Moment bounds for ions of spin 1/2 and 3/2 joined by a ligand at 80°

The cluster has six orbitals and eight electrons, with model parameters in eV:
- ion A: orbital d₁ at ε = 0; U = 4
- ligand L: orbitals x and y at ε = −6; U = 3, J = 0.6
- ion B: orbitals d₁, d₂ and d₃ at ε = −5.6; U = 4, J = 0.6
Each atom has Σ εᵢnᵢ + U Σ nᵢ↑nᵢ↓, plus Kanamori's (U − 5J/2)nᵢnⱼ − 2J Sᵢ·Sⱼ + J(c†ᵢ↑c†ᵢ↓cⱼ↓cⱼ↑ + h.c.) for each pair of its orbitals. The hopping −t Σσ (c†ᵢσ cⱼσ + h.c.) has t = 0.39 for A(d₁)–L(x); t = −0.39 for B(d₁)–L(x); t = 0.46 for A(d₁)–L(y) and B(d₁)–L(y).

E(S) is this finite model's lowest energy with total spin S, measured from −22.2 eV, the rounded minimum without hopping. Do high-degree operators on single atoms or bilinears between atoms give the better lower bound?

Bounds are rounded outwards (lower ones down, upper ones up). Gaps and percentages come from the printed numbers, and those marked ≤ are rounded up.

Writing n(s) for n electrons with spin s, the interacting atoms have these lowest energies at and near their fillings:
- A: 0(0) at 0; 1(1/2) at 0; 2(0) at 4
- L: 2(0) at −9.6; 2(1) at −10.8; 3(1/2) at −12; 4(0) at −12
- B: 2(0) at −7.8; 2(1) at −9; 3(1/2) at −8.4; 3(3/2) at −10.2; 4(0) at −5; 4(1) at −6.2

Without hopping, a lowest state has 1(1/2) on A, 4(0) on L and 3(3/2) on B, at −12 − 10.2. With it, numerical eigenvectors give E(0) ≤ 1.5511, E(1) ≤ −0.17731 and E(2) ≤ −0.17733. For certified lower bounds we minimize ⟨H⟩ over symmetric moments that make ⟨X†Y⟩ positive semidefinite for X and Y in one list for the whole cluster, in a state annihilated by Σnᵢ − 8, by the total Sᶻ − S and S⁺, and by operators that lead to an impossible sector. The list always has 1, c, c† and the bilinears within each atom.

One route adds the bilinears between atoms, which gives the D, Q and G conditions. The other makes each interacting atom's density matrix positive, and adds the spin-½ parts of its cubic operators c†cc and quintic ones c†c†ccc, with adjoints, in which just one orbital, a hopping one, appears an odd number of times. For example, with L's orbitals numbered in order, the commutator of c₁↑ with that atom's energy is −6c₁↑ + 3n₁↓c₁↑ + 1.2n₂↑c₁↑ + 1.8n₂↓c₁↑ − 0.6S⁻₂c₁↓ + 0.6c†₁↓c₂↓c₂↑. Spin dressing adds Sᶻc↑ + S⁻c↓, with an ion's spin and another atom's hopping electron.

constraints | moments for each S | seconds | E(1) ≥ | E(2) ≥ | gap/|E(1)|
atomic density matrices | 165, 165 | 0.5 | −0.1971 | −0.17781 | 11%
those + cubic | 315, 315 | 1.2 | −0.1794 | −0.17734 | 1.2%
those + cubic + quintic | 827, 827 | 7.1 | −0.1793 | −0.17734 | 1.1%
DQG | 278, 278 | 0.5 | −0.17732 | −0.17734 | ≤0.01%
DQG + atomic density matrices | 323, 323 | 1.7 | −0.17732 | −0.17734 | ≤0.01%
both routes | 923, 923 | 9.6 | −0.17732 | −0.17734 | ≤0.01%
both + spin dressing | 1227, 1227 | 20 | −0.17732 | −0.17734 | ≤0.01%

For the triplet, which hopping takes down to −0.177 eV, DQG ends within 0.01 meV, while the atomic route leaves 1.99 meV. These are some uncertified optimal moments for S = 1, each rounded on its own, where a hop is Σσ (c†c + h.c.).

mean of | first row | with cubic | DQG | last row | trial state, symmetrized
electrons in A(d₁) | 1.000 | 1.011 | 1.021 | 1.021 | 1.021
electrons in L(x) | 1.991 | 1.982 | 1.983 | 1.983 | 1.983
electrons in L(y) | 1.960 | 1.974 | 1.975 | 1.975 | 1.975
electrons in B(d₁) | 1.000 | 1.018 | 1.021 | 1.021 | 1.021
electrons in B(d₂) | 1.025 | 1.007 | 1.000 | 1.000 | 1.000
spin squared on A | 0.750 | 0.742 | 0.734 | 0.734 | 0.734
spin squared on B | 3.663 | 3.693 | 3.713 | 3.713 | 3.713
hop A(d₁)–L(x) | 0.094 | 0.188 | 0.183 | 0.183 | 0.183
hop A(d₁)–L(y) | 0.350 | 0.228 | 0.221 | 0.221 | 0.221
hop L(x)–B(d₁) | −0.093 | −0.186 | −0.183 | −0.183 | −0.183
hop L(y)–B(d₁) | 0.349 | 0.225 | 0.221 | 0.221 | 0.221
spin product of A and B | −1.197 | −1.210 | −1.215 | −1.215 | −1.215

Scaling every hopping changes the comparison as follows, leaving out S = 2 (within 1 meV throughout).

S | factor | E(S) ≤ | with cubic | gap | DQG | gap
1 | 0.25 | −0.011346 | −0.011356 | 0.088% | −0.011348 | ≤0.02%
1 | 0.5 | −0.045166 | −0.04530 | 0.30% | −0.045168 | ≤0.01%
1 | 2 | −0.66478 | −0.6932 | 4.3% | −0.66479 | ≤0.01%
1 | 4 | −2.23269 | −2.501 | 12% | −2.23275 | ≤0.01%